Young-diagram inequalities for an SU(4) strip with four sites per cell

For each n ∈ ℤ, the sites aₙ, bₙ, cₙ and dₙ have four states (colours), P swaps two sites, and

H = Σₙ [P(aₙ, cₙ) + P(aₙ, dₙ) + P(dₙ, cₙ₊₁) + 2 [P(bₙ, aₙ₊₁) + P(cₙ, bₙ₊₁)]].

Bound the ground-state energy per cell, e, in exact rationals.

Bounds are rounded outwards (lower ones down, upper ones up), but values after ≈ are rounded to the nearest. The gap and percentages come from the printed bounds.

Averaged over n, let x = ⟨P(aₙ, cₙ)⟩, y = ⟨P(aₙ, dₙ) + P(dₙ, cₙ₊₁)⟩/2 and z = ⟨P(bₙ, aₙ₊₁) + P(cₙ, bₙ₊₁)⟩/2, so that e = x + 2y + 4z. A block here is two groups of sites, with one coupling inside each and one between them. The sum P(A) of all swaps in a group equals Σ(column − row) over the boxes of its Young diagram, which has at most four rows and is written by row lengths. The swaps across are P(A; B) = P(A ∪ B) − P(A) − P(B), and α⊗β → γ gives the diagrams of A, B and A ∪ B. A block's lowest level, averaged over its images under the lattice's symmetries, is a linear inequality on the means, and a linear program combines these.

Single bonds give x ≥ −1, y ≥ −1 and z ≥ −1, so e ≥ −1 − 2 − 4 = −7. Such blocks of three, four, five or six gain nothing in x, y and z alone.

Bring in the uncoupled p = ⟨P(cₙ, dₙ) + P(dₙ, aₙ₊₁)⟩/2, which must cancel in the end:
- P(b₁, d₁, c₂, d₂; a₂) is least for [211]⊗[1] → [2111], at −5 + 2 = −3, so x + y + z + p ≥ −3.
- 2P(c₁, d₁; a₁) − P(c₁, d₁) is least for [11]⊗[1] → [111], at 2(−3 + 1) − (−1) = −3, tied with [2]⊗[1] → [21], so 2x + 2y − p ≥ −3.
Then e = (1/3)(x + y + z + p) + (1/3)(2x + 2y − p) + y + (11/3)z ≥ −1 − 1 − 1 − 11/3 = −20/3 ≈ −6.6667. An optimal point is x = −2/3, y = −1, z = −1, p = −1/3.

Bring in the uncoupled q = ⟨P(aₙ, bₙ₊₁) + P(bₙ, cₙ₊₁)⟩/2 and r = ⟨P(bₙ, dₙ₊₁) + P(dₙ, bₙ₊₂)⟩/2, which must cancel in the end:
- 2P(b₁, d₁, d₂; a₂, c₂) − P(a₂, c₂) is least for [111]⊗[2] → [2111], at 2(−5 + 3 − 1) − 1 = −7, tied with [21]⊗[11] → [2111] and [21]⊗[2] → [221], so −x + 4y + 2z + 4p + 2q ≥ −7.
- 3P(b₁, c₂, d₂; a₂) − P(b₁, c₂, d₂) is least for [111]⊗[1] → [1111], at 3(−6 + 3) − (−3) = −6, tied with [21]⊗[1] → [211] and [3]⊗[1] → [31], so 3x + 3y + 3z − p − q − r ≥ −6.
- P(b₁, d₂) is ±1, so r ≥ −1.
Then e = (1/9)(−x + 4y + 2z + 4p + 2q) + (2/9)(3x + 3y + 3z − p − q − r) + (2/9)(2x + 2y − p) + (4/9)y + (28/9)z + (2/9)r ≥ −7/9 − 4/3 − 2/3 − 4/9 − 28/9 − 2/9 = −59/9 ≈ −6.5556. An optimal point is x = −5/9, y = −1, z = −1, p = −1/9, q = −5/9, r = −1.

All two-group blocks of up to six among seven consecutive sites (ordered a₁, b₁, c₁, d₁, a₂, …), with 15 unknowns, give e ≥ −1297/199 ≈ −6.5176 from 11 inequalities, a separate certificate that is not printed. The uncoupled p, q and r were picked with hindsight, by trying subsets of the means in this program's certificate.

From above, take products of antisymmetrized blocks. A swap is −1 inside one, and between blocks its mean is the chance of equal colours. Periods of 1, 2 and 3 cells were searched.
- Single sites, repeated every cell: give colour 1 to a₁, colour 2 to b₁, d₁ and colour 3 to c₁. Then x = 0, y = 0 and z = 0, so e ≤ 0.
- Pairs, repeated every cell: antisymmetrize b₁a₂ in colours {1, 2} and d₁c₂ in colours {3, 4}. Then x = 0, y = (0 − 1)/2 = −1/2 and z = (−1 + 0)/2 = −1/2, so e ≤ −3.
- Up to four sites, repeated every three cells: antisymmetrize c₁b₂a₃ in colours {1, 2, 3}, c₂b₃a₄ in colours {1, 2, 4} and c₃b₄a₅ in colours {1, 3, 4}; give colour 2 to d₂, colour 3 to d₁ and colour 4 to d₃. Then x = 2/9, y = 0 and z = −1, so e ≤ −34/9 ≈ −3.7778.

Numerically, weighted clusters of 8 sites certify e ≥ −6.378 (0.5 s for the best cluster tried), and a matrix-product state of bond dimension 32 certifies e ≤ −4.499 (30 s). The gap between the rational bounds −1297/199 (from all two-group blocks) and −34/9 is 2.74, about 44% of the best upper bound's depth below the infinite-temperature energy of 1.75.

The matrix-product state has x = −0.100, y = −0.457, z = −0.872, p = 0.357, q = 0.216 and r = −0.100 (uncertified).